Gap of a frustration-free condensate with 4 modes

N bosons with annihilators a, b, c, d have the Hamiltonian H/N, where H = B₁†B₁ + 2B₂†B₂ + 2B₃†B₃ + B₄†B₄ + 3B₅†B₅ + 2B₆†B₆ + 3B₇†B₇ and
B₁ = a² − b²
B₂ = a² − c²
B₃ = ab − ad
B₄ = ab − bd
B₅ = ab − d²
B₆ = ad − bd
B₇ = b² − bc
Bound the least nonzero level Δ as N → ∞.

All bounds are rounded outwards (lower ones down, upper ones up). The percentage width comes from the printed bounds.

H is a sum of positive terms hᵢⱼ, one for each pair of particles. On monomials in the creation operators it acts by differentiation, and is an integer matrix. Two particles: H = [[6,−2,0,−4], [−2,8,−3,0], [0,−6,3,0], [−4,0,0,4]] on a²,b²,bc,c²; H = [[6,−2,−1,−6], [−2,4,−2,0], [−1,−2,3,0], [−3,0,0,6]] on ab,ad,bd,d²; and H = 0 on any other pair. So a pair term has norm at most 11.388.

Upper bounds. A condensate φ on which every B vanishes has zero energy. Move one boson to an eigenvector of the weighted sum of ∇B∇Bᵀ/|φ|². That state is an eigenstate of H/N up to an error of order 1/√N, so each nonzero eigenvalue x is at least Δ. For example, by amplitudes a:b:c:d,
1:1:1:1 has [[18,−3,−8,−7], [−3,14,−3,−8], [−8,−3,11,0], [−7,−8,0,15]]/4, x(16x³ − 232x² + 1054x − 1471) = 0, so Δ ≤ 2.711.

Lower bounds. H² sums products of pair terms that coincide (≥ 0), share one particle (T) or are disjoint (R ≥ 0). If T + tR ≥ κH for n particles and some fixed t, averaging over the n-subsets of N particles gives T + tR(n − 3)/(N − 3) ≥ κH(N − 2)/(n − 2). For large N the left side is at most H², so Δ ≥ κ/(n − 2).

Lower bounds on Δ as n grows. Knabe's version uses only the n-particle gap ε and the pair term's norm, and the other columns are κ/(n − 2):
n | largest matrix | gap ε of H ≥ | Knabe (ε − 11.388)/(n − 2) | t = 0 | t = 1 | t = 100 | seconds
3 | 20 | 0.6535 | none | fails (≈ −7.2) | fails (≈ −7.2) | fails (≈ −7.2) | 0.02
4 | 35 | 2.039 | none | fails (≈ −3.7) | fails (≈ −2.4) | fails (≈ −0.11) | 0.03
5 | 56 | 3.851 | none | fails (≈ −2.0) | fails (≈ −0.62) | 2.613 | 0.03
7 | 120 | 8.692 | none | fails (≈ −0.67) | 0.877 | 2.673 | 0.07
10 | 286 | 18.8 | 0.9265 | 0.0971 | 1.54 | 2.691 | 0.4

So 2.691 ≤ Δ ≤ 2.711, a width of 0.74% of the upper bound. A worst state (uncertified) at n = 10, t = 100 has mean composition 23:24:28:25%, against 25:25:25:25% for the best condensate above.